Quantum Max Cut on a sawtooth chain of 5 triangles, with weights

On 11 qubits, hᵢⱼ = (1 − SWAPᵢⱼ)/2 projects on a singlet. Bound the top eigenvalue λ of Σ w hᵢⱼ over the 15 edges:
w = 3 on 1–2, 5–6, 6–7, 10–11
w = 2 on 3–4, 3–5, 5–7, 7–9, 8–9
w = 1 on 1–3, 2–3, 4–5, 7–8, 9–10, 9–11

Bounds are rounded outwards (lower ones down, upper ones up). Percentages come from the printed bounds, and the share of λ that the matching achieves is rounded down.

Any state's score bounds λ from below. A maximum cut, {1,3,6,9,11} | {2,4,5,7,8,10}, misses 1–3, 4–5, 5–7, 7–8, 9–11, and scores 22/2 as a product state. Singlets on the matching 1–2, 3–4, 6–7, 8–9, 10–11 leave 1/4 on the other edges, and score 13 + 15/4 = 16.75.

From above, a star of d edges has Σh ≤ (d+1)/2, so the positive parts of 2⟨h⟩ − 1 form a fractional matching. Its dual, yᵢ + yⱼ ≥ w with y = 3 on {2,10}, 2 on {3,6,9} and 1 on {5,7} (0 elsewhere), gives λ ≤ (28 + 14)/2 = 21.

Squares of Hermitian operators are nonnegative, and expand by h² = h and {hᵢⱼ, hᵢₖ} = (hᵢⱼ + hᵢₖ − hⱼₖ)/2. Images are under the 8 symmetries generated by (10 11), (1 2) and (1 10)(2 11)(3 9)(4 8)(5 7).
  (3 − 2(h₁,₂ + h₁,₃ + h₂,₃))² = 9 − 6(h₁,₂ + h₁,₃ + h₂,₃), weight 1, 2 images
  (3 − 2(h₃,₄ + h₃,₅ + h₄,₅))² = 9 − 6(h₃,₄ + h₃,₅ + h₄,₅), weight 2, 2 images
  (3 − 2(h₅,₆ + h₅,₇ + h₆,₇))² = 9 − 6(h₅,₆ + h₅,₇ + h₆,₇), weight 3
The weighted sum is ≥ 0, with constant 2×9 + 2×2×9 + 3×9 = 81. Each coefficient of −h should reach 6w:
  1–2, 10–11: 6, short by 12 each
  1–3, 2–3, 9–10, 9–11: 6
  3–4, 8–9: 2×6 = 12
  3–5, 7–9: 2×6 = 12
  4–5, 7–8: 2×6 = 12
  5–6, 6–7: 3×6 = 18
  5–7: 3×6 = 18
Since h ≤ 1, λ ≤ (81 + 24)/6 = 17.5.

Diagonalization certifies 17.30420 ≤ λ ≤ 17.30421. Measured from the lower end, the stars are 21% off and these squares 1.1%. At level k of a hierarchy, a semidefinite program finds the best sum of squares of degree-k polynomials in Paulis or swaps:
  Pauli level 1 (21 moments): λ ≤ 19.4376, 12% off
  swap level 1 (277 moments): λ ≤ 17.3343, 0.17% off
  Pauli level 2 (277 moments, 0.2 s): λ ≤ 17.3057, 0.0087% off
  swap level 1 plus products of two edges (735 moments, 0.6 s): λ ≤ 17.30421, <0.001% off

Uncertified ⟨h⟩ at swap level 1 (in brackets, the top eigenstate), for one edge of each symmetry class: 1.00 (1.00) on 1–2, 0.25 (0.25) on 1–3, 0.86 (0.88) on 3–4, 0.59 (0.56) on 3–5, 0.05 (0.06) on 4–5, 0.73 (0.72) on 5–6, 0.05 (0.05) on 5–7.

Total spin 11/2 scores 0. For each lower total spin S, the top eigenvalue, and its bound from swap level 1 with ⟨hS²⟩ = S(S+1)⟨h⟩ imposed:
  S = 9/2, irrep [10,1], dimension 11 − 1 = 10: x/2 ≈ 5.431, where x⁴ − 20x³ + 116x² − 187x + 56 = 0; bound 5.500
  S = 7/2, irrep [9,2], dimension 55 − 11 = 44: 9.536; bound 9.889
  S = 5/2, irrep [8,3], dimension 165 − 55 = 110: 12.753; bound 13.407
  S = 3/2, irrep [7,4], dimension 330 − 165 = 165: 15.630; bound 16.092
  S = 1/2, irrep [6,5], dimension 462 − 330 = 132: 17.304; bound 17.331
Only S = 1/2 has a bound reaching λ.

By the printed squares alone, the matching achieves 16.75/17.5 ≥ 95.7% of λ.